Raising a lower bound with dressed operators: one N=N bond of diazirine with its N2–N3 bond stretched to 1.60 Å

Diazirine (CH₂N₂, SMILES C1N=N1, with its heavy atoms numbered from the left), with its N2–N3 bond stretched from 1.22 to 1.60 Å. We keep 4 electrons in 4 localized RHF/cc-pVDZ orbitals, and freeze the other 18. Filled in the mean field: 1 = σ(N2–N3), 2 = π(N2–N3). Empty: 3 = π*(N2–N3), 4 = σ*(N2–N3).

Let a_p and b_p remove an up and a down electron from orbital p, and E_pq = a_p†a_q + b_p†b_q. Then H = Σ h_pq E_pq + ½ Σ (pq|rs) (E_pq E_rs − δ_qr E_ps) is defined by these rounded integrals, with h_pq = h_qp and (pq|rs) = (qp|rs) = (rs|pq). Any others are set to zero. That can drop small repulsion integrals. With that and the rounding, this H is only a model of the active space. Energies are in millihartree.
h11 = −2365, h22 = −1848, h33 = −1755, h44 = −1722
(11|11) = 648, (11|22) = 495, (11|33) = 510, (11|44) = 616, (22|22) = 468, (22|33) = 492, (22|44) = 495, (33|33) = 538, (33|44) = 533, (44|44) = 634
(12|12) = 35, (13|13) = 17, (14|14) = 189, (23|23) = 185, (24|24) = 22, (34|34) = 28
(12|34) = 28, (13|24) = 19, (14|23) = 151

E₀ is the lowest energy of this finite-basis H for 4 electrons with total spin 0. ⟨H⟩ is linear in the moments γ_pq = ⟨E_pq⟩ and Γ(pq|rs) = ⟨E_pq E_rs⟩ − δ_qr γ_ps, the spin-free one- and two-electron reduced density matrices (RDMs). As H is real, we can take the state to be real, with γ_pq = γ_qp and Γ(pq|rs) = Γ(rs|pq) = Γ(qp|sr). Minimizing ⟨H⟩ over all values of the moments that meet a chosen set of necessary conditions is a semidefinite program, and gives a lower bound (the variational 2-RDM method, or bootstrap).

Our operators are the excitations E_pq, the triplet excitations M_pq = √6 b_p†a_q, the singlet pairs S_pq = b_q a_p + b_p a_q, the triplet pairs T_pq = √6 a_q a_p, the hole pairs S† and T†, and c_p = √2 a_p and c†. The square roots only clear fractions. Averaging a state over all directions of its spin leaves γ and Γ unchanged, so we always do so, for trial states too. Then γ and Γ determine the averages of our operators' products, through ⟨a_p†a_q⟩ = γ_pq/2, ⟨a_p†b_r†b_s a_q⟩ = [2Γ(pq|rs) + Γ(ps|rq)]/6 and ⟨a_p†a_r†a_s a_q⟩ = [Γ(pq|rs) − Γ(ps|rq)]/6, and the same with a and b exchanged.

The N-representability conditions that we impose are:
- Sum rules, two for the number of electrons and one for the total spin: Σ γ_pp = 4, Σ_r Γ(pq|rr) = 3γ_pq and Σ_r Γ(pr|rq) = 0.
- The square O†O has ⟨O†O⟩ ≥ 0 for every real combination O of the operators in a chosen basis, so that their moment matrix ⟨A†B⟩ is positive semidefinite. It has a block for each type of operator, and the constant 1 counts as type E. Complete blocks give the P (S, T), Q (S†, T†) and G (E, M) conditions.

For a cubic operator O, the three-body terms cancel in the anticommutator {O†, O} = O†O + OO†, which we take as its square. So ⟨{O†, O}⟩ ≥ 0 is one more condition on the same moments (Erdahl). Cubic operators in the basis get blocks of their own, with entries ⟨{A†, B}⟩. The blocks Ec and Ma hold the products E_pq c_r (spin 1/2) and M_pq a_r (spin 3/2), and if complete they give the T2 condition. Sc and Ta hold S_pq c_r (spin 1/2) and T_pq a_r (spin 3/2), and give T1. Not all are independent, as S_pq c_r + S_qr c_p + S_rp c_q = 0.

This H is small enough to diagonalize, so we do that first. To make a trial state, we take the main kets of the exact lowest state, and optimize and round their amplitudes. This trial state, which we don't normalize, gives an upper bound. In its kets, pq creates the singlet pair a_p†b_q† + a_q†b_p†, and pp creates a_p†b_p†.
ψ = 500|11 22⟩ − 171|11 33⟩ − 59|22 44⟩ + 35|33 44⟩ + 24|12 34⟩ − 22|14 23⟩ − 12|11 44⟩ − 6|22 33⟩
Its energy is U ≈ −5527.502, and its correlation energy, counted from its first ket, is 128. The orbitals hold 1.95, 1.77, 0.23 and 0.06 electrons, each rounded separately. By the gap we mean U minus the lower bound, and by a gain or loss a rise or fall of the lower bound. We also use E₀ to judge our progress and decide when to stop.

We start with every linear and quadratic operator in the basis. The bound is then −5532.92.

The solver's cost grows with the size of the moment matrix, so here we add dressed operators: fixed combinations of up to 5 terms, each of which takes only one row. To find candidates, we take the matrix that each cubic block would have if it were complete, as 1 − θ times its value at the minimizer plus θ times its value in ψ. We search it for small submatrices with a negative eigenvalue, and round the lowest eigenvectors of the most promising. There are three ways to use each: imposing only its own square, adding it to the basis as one operator, so that it can mix with the others in its block, and adding each of its terms separately. Each way includes the one before. At each step we try each candidate as one operator, and keep the one that gains most. Afterwards we compare the three ways for the winner and a random sample of the others. Choices are made before rounding, and ties or very near ties are broken arbitrarily. Gains, losses and computed bounds follow from the rounded gaps, so a very small gain or loss shows as zero. Moments, matrix entries, weights and other diagnostics are each rounded from unrounded values, so they can disagree in the last digits, or show as zero when small. Numbers are computed in floating point unless they are called proved. Proved bounds are rounded outwards, and the windows between them come from the printed numbers, as do percentages. By the minimizer we mean the optimal moments, taken near their analytic centre if they aren't unique.

The dual solution is a certificate: it writes ⟨H⟩ as the bound plus nonnegative terms, such as weighted squares. A term's slack is its value in ψ, so the slacks add up to the gap and show where the bound, or ψ, falls short. In a tight certificate, an operator's square can therefore have a large weight only if the operator nearly annihilates ψ. A certificate's split into squares isn't unique, so squares that we quote in different places can come from different splits. If a square averages to −v at the minimizer, forcing it up to zero should raise the bound by about kv²/2, where k is its stiffness. A new operator often gains more than that, since it allows other squares too. One extra solve gives the stiffness of every square: 1/k = gᵀ(∇²Φ)⁻¹g, where g is the gradient of that average with respect to the independent moments, and Φ = −μ Σ log det is the interior-point solver's barrier, summed over the blocks and scalar inequalities, at the central path's point with μ = gap/200.

Step 1. The gap is 5.42. We try 10 candidates, and show 4.
The minimizer has Γ(13|31) = −0.246 (−0.223 in ψ; coefficient 17 in ⟨H⟩, counting every term with this moment) and γ33 = 0.246 (0.232 in ψ). For A = S13c2, B = S23c1 and C = S22c4,
⟨{A†, A}⟩ = 4 − 2γ11 − 2γ22 − 2γ33 + Γ(11|22) + 2Γ(11|33) + 2Γ(13|31) + Γ(22|33) = −0.03
⟨{A†, B}⟩ = −2 + γ11 + γ22 + γ33 − Γ(11|33) + Γ(12|21) − Γ(13|31) − Γ(22|33) − Γ(23|32) = 0.022, ⟨{B†, B}⟩ = 4 − 2γ11 − 2γ22 − 2γ33 + Γ(11|22) + Γ(11|33) + 2Γ(22|33) + 2Γ(23|32) = 0.04
⟨{A†, C}⟩ = −2Γ(12|34) − 2Γ(14|32) = −0.01, ⟨{B†, C}⟩ = 2Γ(14|32) = 0.26, ⟨{C†, C}⟩ = 8 − 8γ22 − 4γ44 + 4Γ(22|22) + 4Γ(22|44) = 1.02
So O = A − 0.9B + 0.2C has ⟨{O†, O}⟩ = −0.094, against 0.0093 in ψ.
θ | O | ⟨{O†, O}⟩ | in ψ | k | kv²/2 | gain from its square | as one operator | as separate terms
0 | E32c3 + 0.3 E23c3 − 0.2 E41c3 + 0.1 E14c3 + 0.1 E22c2 | −0.034 | 0.010 | 2900 | 1.7 | 1.33 | 1.33 | 1.53
0.7 | E13c2 − 0.1 E34c3 − 0.04 E33c4 | −0.027 | 0.0017 | 2600 | 0.95 | 0.55 | 0.55 | 0.89
0 | S13c2 − 0.9 S23c1 + 0.2 S22c4 | −0.094 | 0.0093 | 230 | 1.0 | 0.80 | 0.80 | 1.15
0.7 | S13c2 − 0.9 S23c1 + 0.5 S22c4 + 0.1 S33c4 | −0.10 | 0.001 | 200 | 1.0 | 1.18 | 1.18 | 1.84
We keep E32c3 + 0.3 E23c3 − 0.2 E41c3 + 0.1 E14c3 + 0.1 E22c2. To see why E32c3 and E23c3 go together, note that (E32c3)†|11 33⟩ = (E23c3)†|11 22⟩. These kets have amplitudes −171 and 500 in ψ, so they cancel in the adjoint of E32c3 + 0.34 E23c3. Its square averages to 0.11 in ψ, against 0.30 for E32c3 alone.

Step 2. The gap is 4.09. We try 6 candidates, and show 4.
Slack in each block or other part of the certificate, leaving out any that rounds to zero: E 2.69, M 0.31, S 0.20, S† 0.10, T 0.14, T† 0.14, Ec 0.51.
Terms with most slack, taking at most one from each block: the square of E14 + 0.43 E23 + 0.29 E32 + 0.18 E41 with weight 365 has 1.1; the square of E32c3 + 0.3 E23c3 − 0.2 E41c3 + 0.1 E14c3 + … with weight 49 has 0.5; the square of M14 − 0.14 M41 + 0.09 M23 − 0.08 M32 with weight 66 has 0.31.
The minimizer has Γ(44|44) = 0.042 (0.033 in ψ) and Γ(33|33) = 0.237 (0.210 in ψ). For A = M41a4 and B = M31a3,
⟨{A†, A}⟩ = 3γ44 − Γ(11|44) − 2Γ(14|41) − 3Γ(44|44) = 0.011
⟨{A†, B}⟩ = −Γ(33|44) − 2Γ(34|43) = −0.045, ⟨{B†, B}⟩ = 3γ33 − Γ(11|33) − 2Γ(13|31) − 3Γ(33|33) = 0.084
So O = A + 0.5B has ⟨{O†, O}⟩ = −0.013, against less than 0.0001 in ψ.
θ | O | ⟨{O†, O}⟩ | in ψ | k | kv²/2 | gain from its square | as one operator | as separate terms
0 | E24c1 − 0.7 E21c4 − 0.3 E34c4 + 0.1 E31c1 | −0.037 | 0.0076 | 610 | 0.42 | 0.43 | 0.43 | 0.65
0.7 | E24c1 − 0.6 E21c4 − 0.2 E34c4 + 0.06 E31c1 + 0.03 E42c1 | −0.037 | 0.0018 | 960 | 0.66 | 0.79 | 0.79 | 1.01
0 | M21a2 − 0.9 M41a4 | −0.048 | <0.0001 | 230 | 0.26 | 0.23 | 0.23 | 0.26
0 | M41a4 + 0.5 M31a3 | −0.013 | <0.0001 | 3100 | 0.26 | 0.25 | 0.25 | 0.26
We keep E24c1 − 0.6 E21c4 − 0.2 E34c4 + 0.06 E31c1 + 0.03 E42c1. Note that E24c1|11 44⟩ = E42c1|11 22⟩. These kets have amplitudes −12 and 500 in ψ, so they cancel in E24c1 + 0.024 E42c1. Its square averages to 0.00042 in ψ, against 0.0025 for E24c1 alone.

Step 3. The gap is 3.30. We try 14 candidates, and show 5.
The minimizer has γ44 = 0.063 (0.055 in ψ) and Γ(12|43) = −0.019 (−0.009 in ψ; coefficient 56 in ⟨H⟩). For A = S44c1 and B = S23c4,
⟨{A†, A}⟩ = 8 − 4γ11 − 8γ44 + 4Γ(11|44) + 4Γ(44|44) = 0.000
⟨{A†, B}⟩ = −2Γ(12|43) − 2Γ(13|42) = 0.050, ⟨{B†, B}⟩ = 4 − 2γ22 − 2γ33 − 2γ44 + 2Γ(22|33) + Γ(22|44) + 2Γ(23|32) + Γ(33|44) = 0.07
So O = A − 0.5B has ⟨{O†, O}⟩ = −0.033, against 0.0040 in ψ.
θ | O | ⟨{O†, O}⟩ | in ψ | k | kv²/2 | gain from its square | as one operator | as separate terms
0 | E13c2 + 0.4 E24c2 + 0.2 E11c4 − 0.2 E33c4 + 0.1 E23c1 | −0.015 | 0.0060 | 1800 | 0.20 | 0.23 | 0.23 | 0.29
0 | M42a3 + 0.5 M21a2 − 0.5 M31a3 − 0.1 M32a4 | −0.039 | 0.011 | 530 | 0.40 | 0.42 | 0.42 | 0.72
0.7 | M42a3 + 0.6 M21a2 | −0.029 | 0.0011 | 1300 | 0.55 | 0.55 | 0.55 | 0.56
0 | S44c1 − 0.5 S23c4 | −0.033 | 0.0040 | 900 | 0.49 | 0.57 | 0.57 | 0.60
0 | S22c3 − 0.5 S14c2 | −0.033 | 0.0040 | 700 | 0.38 | 0.51 | 0.51 | 0.55
We keep S44c1 − 0.5 S23c4. Since S44c1 takes an electron from the nearly empty σ*(N2–N3), and its adjoint puts an electron into the nearly full σ(N2–N3), both nearly annihilate ψ, and its square averages to only 0.0050 there.

Step 4. The gap is 2.730. We try 13 candidates, and show 4.
Slack by part: E 1.13, M 0.28, S 0.45, S† 0.12, T 0.01, T† 0.01, Ec 0.65, Sc 0.08.
The minimizer has Γ(24|42) = −0.055 (−0.046 in ψ; coefficient 22 in ⟨H⟩). For A = E42c3 and B = E24c3,
⟨{A†, A}⟩ = 2γ44 + Γ(22|33) + 2Γ(24|42) − Γ(33|44) = −0.0009
⟨{A†, B}⟩ = 2Γ(24|24) = −0.08, ⟨{B†, B}⟩ = 2γ22 − Γ(22|33) + 2Γ(24|42) + Γ(33|44) = 3.43
So O = A + 0.02B has ⟨{O†, O}⟩ = −0.0027, against 0.00050 in ψ.
θ | O | ⟨{O†, O}⟩ | in ψ | k | kv²/2 | gain from its square | as one operator | as separate terms
0 | E42c3 + 0.02 E24c3 | −0.0027 | 0.00050 | 6600 | 0.024 | 0.027 | 0.027 | 0.027
0.7 | E42c3 + 0.1 E41c4 + 0.04 E34c2 + 0.01 E24c3 | −0.0044 | 0.00025 | 5100 | 0.049 | 0.047 | 0.047 | 0.050
0 | M32a3 + 0.8 M31a4 − 0.6 M42a4 − 0.3 M41a3 + 0.07 M13a4 | −0.020 | 0.0036 | 1200 | 0.24 | 0.136 | 0.136 | 0.402
0.7 | S24c3 − 0.4 S44c1 | −0.0092 | 0.00045 | 1500 | 0.063 | 0.055 | 0.055 | 0.143
We keep M32a3 + 0.8 M31a4 − 0.6 M42a4 − 0.3 M41a3 + 0.07 M13a4. Note that M42a4|12 34⟩ = M41a3|11 33⟩ and M42a4|14 23⟩ = −M41a3|11 33⟩. In ψ, |12 34⟩, |14 23⟩ and |11 33⟩ have amplitudes 24, −22 and −171, so they cancel in M42a4 + 0.27 M41a3. Its square averages to 0.019 in ψ, against 0.087 for M42a4 alone.

Step 5. The gap is 2.594. We try 8 candidates, and show 6.
Terms with most slack: the square of E14 + 0.36 E23 + 0.27 E32 + 0.16 E41 with weight 395 has 1.0; the square of E32c3 + 0.3 E23c3 − 0.2 E41c3 + 0.1 E14c3 + … with weight 55 has 0.6; the square of M14 − 0.13 M41 − 0.05 M32 − 0.03 M23 with weight 54 has 0.29.
The minimizer has Γ(12|21) = −1.688 (−1.709 in ψ; coefficient 35 in ⟨H⟩). For A = M11a4 and B = M22a4,
⟨{A†, A}⟩ = 3γ11 − 3Γ(11|11) − Γ(11|44) − 2Γ(14|41) = 0.035
⟨{A†, B}⟩ = −Γ(11|22) − 2Γ(12|21) = −0.070, ⟨{B†, B}⟩ = 3γ22 − 3Γ(22|22) − Γ(22|44) − 2Γ(24|42) = 0.113
So O = A + 0.6B has ⟨{O†, O}⟩ = −0.0083, against 0.00054 in ψ.
θ | O | ⟨{O†, O}⟩ | in ψ | k | kv²/2 | gain from its square | as one operator | as separate terms
0.7 | E13c2 + 0.01 E31c2 | −0.0078 | 0.0019 | 1300 | 0.040 | 0.011 | 0.011 | 0.011
0.7 | M33a4 − 0.8 M11a4 | −0.028 | 0.0003 | 140 | 0.055 | 0.022 | 0.022 | 0.024
0 | M33a4 − 0.7 M11a4 | −0.026 | 0.0011 | 170 | 0.057 | 0.023 | 0.023 | 0.024
0 | M33a4 − 0.1 M21a3 | −0.0071 | 0.0059 | 1200 | 0.030 | 0.010 | 0.010 | 0.028
0 | M42a3 + 0.5 M21a2 | −0.0046 | 0.00054 | 5700 | 0.060 | 0.055 | 0.055 | 0.067
0 | M11a4 + 0.6 M22a4 | −0.0083 | 0.00054 | 1400 | 0.048 | 0.024 | 0.024 | 0.024
We keep M42a3 + 0.5 M21a2.

Step 6. The gap is 2.539. We try 8 candidates, and show 5.
The minimizer has Γ(34|43) = 0.014 (0.003 in ψ; coefficient 28 in ⟨H⟩) and Γ(11|44) = 0.031 (0.024 in ψ). For A = M41a4 and B = M31a3,
⟨{A†, A}⟩ = 3γ44 − Γ(11|44) − 2Γ(14|41) − 3Γ(44|44) = 0.0319
⟨{A†, B}⟩ = −Γ(33|44) − 2Γ(34|43) = −0.0640, ⟨{B†, B}⟩ = 3γ33 − Γ(11|33) − 2Γ(13|31) − 3Γ(33|33) = 0.107
So O = A + 0.6B has ⟨{O†, O}⟩ = −0.0064, against 0.00054 in ψ.
θ | O | ⟨{O†, O}⟩ | in ψ | k | kv²/2 | gain from its square | as one operator | as separate terms
0 | E13c2 + 0.3 E21c3 + 0.3 E23c1 + 0.1 E12c3 − 0.1 E31c2 | −0.0086 | 0.00074 | 1600 | 0.059 | 0.059 | 0.059 | 0.073
0.7 | E13c2 − 0.1 E34c3 + 0.05 E12c3 − 0.04 E33c4 + 0.01 E31c2 | −0.0053 | 0.0016 | 2000 | 0.028 | 0.028 | 0.028 | 0.032
0 | E42c3 + 0.04 E24c3 | −0.0062 | 0.0012 | 4800 | 0.092 | 0.076 | 0.076 | 0.107
0 | M41a4 + 0.6 M31a3 | −0.0064 | 0.00054 | 2400 | 0.049 | 0.041 | 0.096 | 0.139
0 | S24c3 − 0.3 S44c1 | −0.0094 | 0.00020 | 2300 | 0.10 | 0.081 | 0.131 | 0.139
We keep S24c3 − 0.3 S44c1.

Step 7. The gap is 2.408. We try 8 candidates, and show 5.
The minimizer has Γ(13|31) = −0.229 (−0.223 in ψ; coefficient 17 in ⟨H⟩) and Γ(12|34) = −0.120 (−0.111 in ψ; coefficient 56 in ⟨H⟩). For A = M11a4, B = M33a4, C = M21a3 and D = M31a2,
⟨{A†, A}⟩ = 3γ11 − 3Γ(11|11) − Γ(11|44) − 2Γ(14|41) = 0.0220
⟨{A†, B}⟩ = −Γ(11|33) − 2Γ(13|31) = 0.0276, ⟨{B†, B}⟩ = 3γ33 − 3Γ(33|33) − Γ(33|44) − 2Γ(34|43) = 0.019
⟨{A†, C}⟩ = −2Γ(12|34) − Γ(14|32) = 0.121, ⟨{B†, C}⟩ = Γ(12|34) + 2Γ(14|32) = 0.119, ⟨{C†, C}⟩ = 3γ22 − 2Γ(11|22) + Γ(11|33) − Γ(12|21) − Γ(13|31) − 2Γ(22|33) − Γ(23|32) = 0.70
⟨{A†, D}⟩ = −2Γ(13|24) − Γ(14|23) = 0.265, ⟨{B†, D}⟩ = Γ(13|24) − Γ(14|23) = 0.28, ⟨{C†, D}⟩ = −3Γ(23|23) = 1.82, ⟨{D†, D}⟩ = 3γ33 + Γ(11|22) − 2Γ(11|33) − Γ(12|21) − Γ(13|31) − 2Γ(22|33) − Γ(23|32) = 5.16
So O = A − 0.8B − 0.2C + 0.06D has ⟨{O†, O}⟩ = −0.013, against 0.0003 in ψ.
θ | O | ⟨{O†, O}⟩ | in ψ | k | kv²/2 | gain from its square | as one operator | as separate terms
0 | E42c3 + 0.03 E24c3 | −0.0014 | 0.00052 | 28000 | 0.027 | 0.024 | 0.024 | 0.029
0 | E32c3 + 0.44 E33c2 − 0.3 E41c3 + 0.1 E14c3 − 0.1 E43c1 | −0.0057 | 0.0043 | 17000 | 0.28 | 0.239 | 0.297 | 0.480
0.7 | E13c2 − 0.2 E34c3 − 0.09 E33c4 + 0.06 E23c1 − 0.01 E31c2 | −0.0029 | 0.00080 | 3100 | 0.013 | 0.012 | 0.012 | 0.015
0 | M11a4 − 0.8 M33a4 − 0.2 M21a3 + 0.06 M31a2 | −0.013 | 0.0003 | 200 | 0.017 | 0.018 | 0.018 | 0.090
0 | M11a4 − M33a4 | −0.014 | 0.0002 | 140 | 0.014 | 0.015 | 0.015 | 0.015
We keep E32c3 + 0.44 E33c2 − 0.3 E41c3 + 0.1 E14c3 − 0.1 E43c1. Note that (E32c3)†|11 33⟩ = −0.5 (E33c2)†|11 33⟩. So this ket of ψ is annihilated by the adjoint of E32c3 + 0.5 E33c2. Its square averages to 0.075 in ψ, against 0.30 for E32c3 alone.

Step 8. The gap is 2.111. We try 13 candidates, and show 5.
The minimizer has Γ(11|11) = 1.916 (1.924 in ψ) and Γ(12|12) = 0.021 (0.012 in ψ; coefficient 35 in ⟨H⟩). For A = S11c4, B = S13c2, C = S22c4 and D = S33c4,
⟨{A†, A}⟩ = 8 − 8γ11 − 4γ44 + 4Γ(11|11) + 4Γ(11|44) = 0.0097
⟨{A†, B}⟩ = 2Γ(13|42) = −0.0017, ⟨{B†, B}⟩ = 4 − 2γ11 − 2γ22 − 2γ33 + Γ(11|22) + 2Γ(11|33) + 2Γ(13|31) + Γ(22|33) = 0.001
⟨{A†, C}⟩ = 4Γ(12|12) = 0.0830, ⟨{B†, C}⟩ = −2Γ(12|34) − 2Γ(14|32) = −0.006, ⟨{C†, C}⟩ = 8 − 8γ22 − 4γ44 + 4Γ(22|22) + 4Γ(22|44) = 0.898
⟨{A†, D}⟩ = 4Γ(13|13) = −0.152, ⟨{B†, D}⟩ = 2Γ(13|24) = 0.030, ⟨{C†, D}⟩ = 4Γ(23|23) = −2.384, ⟨{D†, D}⟩ = 8 − 8γ33 − 4γ44 + 4Γ(33|33) + 4Γ(33|44) = 6.90
So O = A + 0.4B − 0.4C − 0.12D has ⟨{O†, O}⟩ = −0.0082, against 0.0015 in ψ.
θ | O | ⟨{O†, O}⟩ | in ψ | k | kv²/2 | gain from its square | as one operator | as separate terms
0.7 | E42c3 + 0.14 E34c2 + 0.13 E32c4 − 0.02 E24c3 | −0.0016 | 0.00014 | 19000 | 0.024 | 0.016 | 0.016 | 0.019
0.7 | M41a4 − 0.6 M21a2 − 0.53 M32a4 − 0.4 M31a3 + 0.13 M23a4 | −0.012 | 0.0004 | 1500 | 0.11 | 0.069 | 0.084 | 0.299
0 | S11c4 − 0.6 S23c1 − 0.02 S33c4 | −0.0059 | 0.0022 | 690 | 0.012 | 0.011 | 0.011 | 0.016
0.7 | S24c3 − 0.8 S34c2 − 0.55 S33c1 − 0.13 S22c1 | −0.013 | <0.0001 | 1400 | 0.12 | 0.080 | 0.119 | 0.299
0 | S11c4 + 0.4 S13c2 − 0.4 S22c4 − 0.12 S33c4 | −0.0082 | 0.0015 | 1100 | 0.037 | 0.031 | 0.031 | 0.143
We keep S24c3 − 0.8 S34c2 − 0.55 S33c1 − 0.13 S22c1. Note that S33c1|11 33⟩ = S22c1|11 22⟩. These kets have amplitudes −171 and 500 in ψ, so they cancel in S33c1 + 0.34 S22c1. Its square averages to 0.061 in ψ, against 0.90 for S33c1 alone.

Step 9. The gap is 1.992. We try 10 candidates, and show 5.
Slack by part: E 0.91, M 0.15, S 0.59, S† 0.04, Ec 0.24, Ma 0.03, Sc 0.03.
The minimizer has γ33 = 0.227 (0.232 in ψ) and Γ(14|41) = 0.013 (0.009 in ψ; coefficient 189 in ⟨H⟩). For A = M11a4, B = M33a4, C = M21a3 and D = M31a2,
⟨{A†, A}⟩ = 3γ11 − 3Γ(11|11) − Γ(11|44) − 2Γ(14|41) = 0.0185
⟨{A†, B}⟩ = −Γ(11|33) − 2Γ(13|31) = 0.0277, ⟨{B†, B}⟩ = 3γ33 − 3Γ(33|33) − Γ(33|44) − 2Γ(34|43) = 0.023
⟨{A†, C}⟩ = −2Γ(12|34) − Γ(14|32) = 0.114, ⟨{B†, C}⟩ = Γ(12|34) + 2Γ(14|32) = 0.118, ⟨{C†, C}⟩ = 3γ22 − 2Γ(11|22) + Γ(11|33) − Γ(12|21) − Γ(13|31) − 2Γ(22|33) − Γ(23|32) = 0.68
⟨{A†, D}⟩ = −2Γ(13|24) − Γ(14|23) = 0.255, ⟨{B†, D}⟩ = Γ(13|24) − Γ(14|23) = 0.29, ⟨{C†, D}⟩ = −3Γ(23|23) = 1.79, ⟨{D†, D}⟩ = 3γ33 + Γ(11|22) − 2Γ(11|33) − Γ(12|21) − Γ(13|31) − 2Γ(22|33) − Γ(23|32) = 5.17
So O = A − 0.7B − 0.2C + 0.06D has ⟨{O†, O}⟩ = −0.012, against 0.0004 in ψ.
θ | O | ⟨{O†, O}⟩ | in ψ | k | kv²/2 | gain from its square | as one operator | as separate terms
0 | M11a4 − 0.7 M33a4 − 0.2 M21a3 + 0.06 M31a2 | −0.012 | 0.0004 | 440 | 0.032 | 0.030 | 0.030 | 0.038
0 | M11a4 − 0.9 M33a4 | −0.012 | 0.0007 | 310 | 0.022 | 0.024 | 0.024 | 0.024
0.7 | M11a4 − 0.6 M33a4 − 0.2 M21a3 + 0.05 M31a2 | −0.011 | 0.0001 | 560 | 0.034 | 0.032 | 0.032 | 0.038
0 | M42a3 + 0.03 M23a4 | −0.0028 | 0.00069 | 15000 | 0.059 | 0.054 | 0.110 | 0.144
0 | M42a3 − 0.2 M31a3 | −0.0012 | 0.00037 | 73000 | 0.053 | 0.058 | 0.060 | 0.062
We keep M42a3 + 0.03 M23a4.

Step 10. The gap is 1.882. We try 13 candidates, and show 6.
Terms with most slack: the square of E14 + 0.35 E23 + 0.26 E32 + 0.16 E41 with weight 391 has 0.90; the square of S34 + 0.15 S12 with weight 75 has 0.32; the square of E32c3 + 0.3 E33c2 − 0.27 E41c3 + 0.1 E14c3 + … with weight 59 has 0.20.
The minimizer has γ44 = 0.0582 (0.0553 in ψ). For A = S44c1 and B = S33c1,
⟨{A†, A}⟩ = 8 − 4γ11 − 8γ44 + 4Γ(11|44) + 4Γ(44|44) = −0.0004
⟨{A†, B}⟩ = 4Γ(34|34) = 0.040, ⟨{B†, B}⟩ = 8 − 4γ11 − 8γ33 + 4Γ(11|33) + 4Γ(33|33) = 0.93
So O = A − 0.04B has ⟨{O†, O}⟩ = −0.0021, against 0.0011 in ψ.
θ | O | ⟨{O†, O}⟩ | in ψ | k | kv²/2 | gain from its square | as one operator | as separate terms
0 | E13c2 − 0.4 E12c3 − 0.4 E43c3 − 0.1 E42c2 + 0.02 E31c2 | −0.0030 | 0.0048 | 1200 | 0.005 | 0.005 | 0.005 | 0.006
0.7 | M32a3 − 0.6 M31a4 − 0.6 M42a4 − 0.3 M41a3 + 0.07 M13a4 | −0.0062 | 0.00066 | 1900 | 0.037 | 0.041 | 0.046 | 0.061
0 | M42a3 + 0.04 M32a4 | −0.0015 | 0.00082 | 14000 | 0.016 | 0.016 | 0.043 | 0.055
0 | M42a3 − 0.4 M41a4 + 0.28 M32a4 − 0.06 M23a4 | −0.0027 | 0.00031 | 13000 | 0.047 | 0.044 | 0.067 | 0.070
0 | S22c3 − 0.6 S12c4 − 0.16 S11c3 + 0.03 S44c3 | −0.0051 | 0.0021 | 1800 | 0.023 | 0.029 | 0.029 | 0.043
0 | S44c1 − 0.04 S33c1 | −0.0021 | 0.0011 | 7900 | 0.017 | 0.016 | 0.062 | 0.070
We keep M42a3 − 0.4 M41a4 + 0.28 M32a4 − 0.06 M23a4.

With 10 dressed operators, the bound is −5529.317 and the gap is 1.815. We stop here, because our limited search finds no candidate that gains much, though a wider one might. The operators' squares alone would leave a gap of 2.067, and their separate terms (28 operators) would leave 1.515.
For comparison, a greedy search with up to 10 plain operators, which also adds many operators at once and prunes them, picks these, with the gap after each: M21a2 and M32a4 → 4.34; M42a3 → 3.36; M23a4 → 3.09; M31a3 → 2.414; S13c2 → 2.243; E14c3, E32c3, E33c2 and E41c3 → 2.026.

Completing every cubic block would leave a gap of 0.514.

The sum-of-squares certificate for the conditions that we chose, rounded to rational numbers and verified in exact arithmetic, proves E₀ ≥ −5529.317. These are some of its main squares:
weight | operator | slack
392 | E14 + 0.35 E23 + 0.26 E32 + 0.16 E41 | 0.87
68 | S34 + 0.15 S12 | 0.29
53 | S33 + 0.35 S22 + 0.11 S44 + … | 0.15
40 | M14 + 0.41 M23 − 0.19 M32 − 0.15 M41 | 0.04
34 | S44 + 0.13 S11 + … | 0.10
26 | S11† + 0.32 S22† + 0.14 S44† + 0.12 S33† | 0.05
Since E14 puts an electron into the nearly full σ(N2–N3), it nearly annihilates ψ, and its square averages to only 0.064 there.

With the trial state, we have proved −5529.317 ≤ E₀ ≤ −5527.501, a window of 1.816, or 1.4% of ψ's correlation energy. Our earlier diagonalization gave E₀ ≈ −5527.503, so the lower bound is off by 1.814 and the upper by 0.002.